Gap of a frustration-free condensate with 4 modes

N bosons with annihilators a, b, c, d have the Hamiltonian H/N, where H = 2B₁†B₁ + B₂†B₂ + 2B₃†B₃ + 2B₄†B₄ + 2B₅†B₅ + B₆†B₆ + 2B₇†B₇ and
B₁ = a² − ad
B₂ = 4a² − c²
B₃ = ab − d²
B₄ = ac − cd
B₅ = ad − b²
B₆ = 2ad − cd
B₇ = bc − cd
Bound the least nonzero level Δ as N → ∞.

All bounds are rounded outwards (lower ones down, upper ones up). The percentage width comes from the printed bounds.

H is a sum of positive terms hᵢⱼ, one for each pair of particles. On monomials in the creation operators it acts by differentiation, and is an integer matrix. Two particles: H = [[36,0,−2,0,0,−8,0], [0,2,0,0,0,0,−2], [−4,0,8,−4,0,0,−2], [0,0,−2,4,0,0,0], [0,0,0,0,2,0,−2], [−8,0,0,0,0,2,0], [0,−2,−2,0,−2,0,5]] on a²,ac,ad,b²,bc,c²,cd; H = [[2,−4], [−2,4]] on ab,d²; and H = 0 on any other pair. So a pair term has norm at most 38.046.

Upper bounds. A condensate φ on which every B vanishes has zero energy. Move one boson to an eigenvector of the weighted sum of ∇B∇Bᵀ/|φ|². That state is an eigenstate of H/N up to an error of order 1/√N, so each nonzero eigenvalue x is at least Δ. For example, by amplitudes a:b:c:d,
1:1:2:1 has [[82,−2,−34,−12], [−2,18,0,−16], [−34,0,17,0], [−12,−16,0,28]]/7, x(49x³ − 1015x² + 4892x − 4216) = 0, so Δ ≤ 1.100.

Lower bounds. H² sums products of pair terms that coincide (≥ 0), share one particle (T) or are disjoint (R ≥ 0). If T + tR ≥ κH for n particles and some fixed t, averaging over the n-subsets of N particles gives T + tR(n − 3)/(N − 3) ≥ κH(N − 2)/(n − 2). For large N the left side is at most H², so Δ ≥ κ/(n − 2).

Lower bounds on Δ as n grows. Knabe's version uses only the n-particle gap ε and the pair term's norm, and the other columns are κ/(n − 2):
n | largest matrix | gap ε of H ≥ | Knabe (ε − 38.046)/(n − 2) | t = 0 | t = 1 | t = 100 | seconds
3 | 20 | 0.9265 | none | fails (≈ −6.6) | fails (≈ −6.6) | fails (≈ −6.6) | 0.02
4 | 35 | 2.102 | none | fails (≈ −2.4) | fails (≈ −1.7) | 0.440 | 0.03
5 | 56 | 3.688 | none | fails (≈ −1.6) | fails (≈ −0.68) | 1.044 | 0.03
7 | 120 | 6.251 | none | fails (≈ −0.76) | 0.145 | 1.076 | 0.07
10 | 286 | 9.588 | none | fails (≈ −0.16) | 0.566 | 1.086 | 0.3

So 1.086 ≤ Δ ≤ 1.100, a width of 1.3% of the upper bound. A worst state (uncertified) at n = 10, t = 100 has mean composition 13:18:54:15%, against 14.3:14.3:57.1:14.3% for the best condensate above.